A moment bootstrap for the Hubbard model on a chain with four-rings, hexagons and four sites per cell at n = 1

Spin-½ electrons move on an infinite one-dimensional lattice with sites A, B, C and D in each cell. Each cell's bonds, with the far end's cell offset in brackets, are of four types:
  α: A–B, B–D(1)
  β: A–C, D–C(1)
  γ: A–D
  δ: B–B(1)
Coordination numbers are 3 for A and D, 4 for B, and 2 for C.

  H = −Σ_bonds t T_ij + Σ_sites (U/2) q_i²,

with T_ij = Σ_σ (c†_iσ c_jσ + h.c.) and q_i = n_i − 1. Here t = 1 and U = 4. There is n = 1 electron per site, and e is the ground-state energy per site. Which families of operators raise the lower bound on e most?

Bounds on e are rounded outwards (lower ones down, upper ones up). Gaps and percentages come from the rounded bounds.

For any operators O_a, the matrix ⟨O_a† O_b⟩ is positive semidefinite. The expectation values (moments) of a ground state averaged over the symmetries of H, particle–hole included, obey this. So the least energy of all symmetric moments that do, and that have the given density, is a lower bound, which a sum of squares certifies. Sites are named by position, so B1 is site B of cell 1. The equations of motion
  [c↑(A0), H] = 4(n↓(A0) − ½) c↑(A0) − [c↑(B0) + c↑(C0) + c↑(D0)],
  [c↑(B1), H] = −[c↑(B0) + c↑(A1) + c↑(B2) + c↑(D2)] + 4(n↓(B1) − ½) c↑(B1),
  [c↑(C1), H] = −[c↑(D0) + c↑(A1)] + 4(n↓(C1) − ½) c↑(C1)
suggest which O to try.

Positive density matrices on single bonds, kept throughout, give e ≥ −2.1623. At that optimum the amplitudes g = ⟨c†_i↑ c_j↑⟩ around site B have Σg² = 4 × 0.4744² ≈ 0.900, above Pauli's limit ⟨n↑⟩(1 − ⟨n↑⟩) = 0.500 × 0.500 ≈ 0.250. Operators are taken from windows: those of radius 0 and 1, counted in bonds, around the sites B0 A1 B1 C1 D1 hold 5 and 11 sites. Taking as O every c_i and c†_i in the largest window gives −1.3609. That optimum has Σg² = 2 × 0.2113² + 2 × 0.2163² ≈ 0.183. The site is empty, spin up, spin down or doubly occupied with probabilities 0.0246, 0.4754, 0.4754 and 0.0246, for which Cauchy–Schwarz allows 0.4754(√0.0246 + √0.0246)² ≈ 0.047, so no state has these moments. Adding b_iσ = (2n_i,−σ − 1)c_iσ gives −0.8973.

Upper bounds come from trial states. Uncorrelated sites, filled at random so as to minimize just the on-site terms, have energy 0. A Hartree–Fock state in a doubled cell (local spins up to 0.37, hardly any net spin) gives e ≤ −0.6569. Matrix-product states of bond dimension 16, 40 and 100 give e ≤ −0.6886, −0.7715 and −0.7825. A gap is the distance from a lower bound to −0.7825, relative to the energy 0.7825 gained over the uncorrelated sites.

Each round now tries every remaining family and keeps the best. One-site operators fill the window of radius 1, and the others that of radius 0, which has 5 bonds. Here a pair i, j is a bond; a triple i, j, k is any three connected sites; l is two bonds from i; S is the spin. Adjoints and all spin components are included. The 3-site ρ is the density matrix of the sites A0 B0 D0, A0 C0 D0 and B0 A1 B1. A ground state also has ⟨[H, O]⟩ = 0, which is tried for number-conserving O of low degree whose equation needs no new moments. Each entry is the rise of the rounded lower bound, in percent of the distance 0.1148 from −0.8973 to the upper bound, and 0 stands for anything under 0.05.
family | new moments at first | round 1 | round 2 | round 3 | round 4 | round 5 | round 6
{n_i, n_i², S_i, c†_i c_j} | 112 | 0 | 0 | 0 | 0.1 | 0.3 | 0.2
{c_i c_i, c_i c_j} | 35 | 0 | 0 | 0 | 0 | 0.2 | 0.2
q_i c_j | 71 | 3.4 | 2.2 | 1.0 | 0.3 | 1.1 | 1.3
S_i c_j | 78 | 24.7 | kept | kept | kept | kept | kept
c†_i c_j c_j | 67 | 0.3 | 1.5 | 0.5 | 0.5 | 1.0 | 1.1
S_i S_j | 16 | 0 | 0 | 0 | 0 | 0 | 0
S_i b_j | 78 | 11.7 | 9.1 | 9.4 | kept | kept | kept
q_i b_j | 71 | 3.7 | 0.1 | 0.6 | 0.2 | 0.3 | 0.4
c†_i c_j c_k | 296 | 2.5 | 5.4 | 3.5 | 3.7 | kept | kept
c†_i c_l | 30 | 0 | 0 | 0 | 0 | 0 | 0
S_i c_l | 77 | 7.9 | 12.3 | kept | kept | kept | kept
3-site ρ | 110 | 0 | 1.6 | 0 | 0.8 | 0.7 | 0.6
⟨[H, O]⟩ = 0 | 0 | 0.1 | 1.5 | 0.7 | 0.6 | 1.8 | kept
Once S_i c_j is in, the gain from c†_i c_j c_k grows from 2.5% to 5.4%. Most of what q_i b_j offered in round 1 is also supplied by S_i c_j.

In the ladder each row adds to those above it. The last columns are some uncertified means at one optimum. Sums and limits use their unrounded values.
added | moments | largest matrix | seconds for this solve alone | lower bound | gap | T_ij on α | T_ij on β | T_ij on γ | T_ij on δ | S_i·S_j on δ | Σg² | its Cauchy–Schwarz limit
bonds only | 27 | 4 | <0.1 | −2.1623 | 176% | 1.897 | 1.897 | 1.897 | 1.897 | −0.494 | 0.900 | 0.225
c_i | 36 | 11 | <0.1 | −1.3609 | 74% | 0.845 | 1.236 | 1.156 | 0.865 | −0.713 | 0.183 | 0.047
b_i | 62 | 22 | <0.1 | −0.8973 | 15% | 0.790 | 1.061 | 0.814 | 0.786 | −0.369 | 0.155 | 0.180
S_i c_j | 140 | 32 | <0.1 | −0.8689 | 11% | 0.794 | 1.067 | 0.798 | 0.812 | −0.210 | 0.161 | 0.187
S_i c_l | 219 | 40 | 0.1 | −0.8548 | 9.2% | 0.784 | 1.084 | 0.769 | 0.819 | −0.184 | 0.161 | 0.191
S_i b_j | 333 | 50 | 0.2 | −0.8440 | 7.9% | 0.789 | 1.089 | 0.762 | 0.822 | −0.189 | 0.162 | 0.199
c†_i c_j c_k | 756 | 86 | 0.7 | −0.8397 | 7.3% | 0.784 | 1.090 | 0.752 | 0.819 | −0.183 | 0.161 | 0.198
⟨[H, O]⟩ = 0 | 756 | 86 | 0.7 | −0.8376 | 7.0% | 0.776 | 1.091 | 0.770 | 0.808 | −0.187 | 0.157 | 0.196
q_i c_j | 835 | 96 | 0.9 | −0.8361 | 6.8% | 0.778 | 1.090 | 0.773 | 0.806 | −0.188 | 0.157 | 0.196
all the others at once | 1218 | 116 | 2 | −0.8323 | 6.4% | 0.778 | 1.080 | 0.785 | 0.803 | −0.187 | 0.156 | 0.196
A spin with four neighbours has Σ_j S_i·S_j ≥ −1.5. In the row 'b_i', site B holds a spin with probability 0.764, which allows −1.146, yet the sum is −1.451. The later rows respect this to 0.01 at that site.

From the bound −0.8361 after round 6, leaving out c_i costs 0.1620; b_i costs 0.1080; S_i c_l costs 0.0100; S_i c_j costs 0.0092; S_i b_j costs 0.0073; c†_i c_j c_k costs 0.0068; ⟨[H, O]⟩ = 0 costs 0.0023; q_i c_j costs 0.0015.

The gap 0.0498 of the best bound splits among the terms of H by the difference of their uncertified means:
term | coefficient per site | mean in the bound | in the best trial state | part of the gap
q_i² on A and D | 1 | 0.249 | 0.276 | 0.027
q_i² on B | 0.5 | 0.268 | 0.303 | 0.018
q_i² on C | 0.5 | 0.223 | 0.238 | 0.008
T_ij on α bonds | −0.5 | 0.778 | 0.793 | −0.008
T_ij on β bonds | −0.5 | 1.080 | 1.072 | 0.004
T_ij on γ bonds | −0.25 | 0.785 | 0.821 | −0.009
T_ij on δ bonds | −0.25 | 0.803 | 0.762 | 0.010

Result: −0.8323 ≤ e ≤ −0.7825, a gap of 6.4%. The best mean-field energy found, −0.6569, is too high by 0.1256 to 0.1754.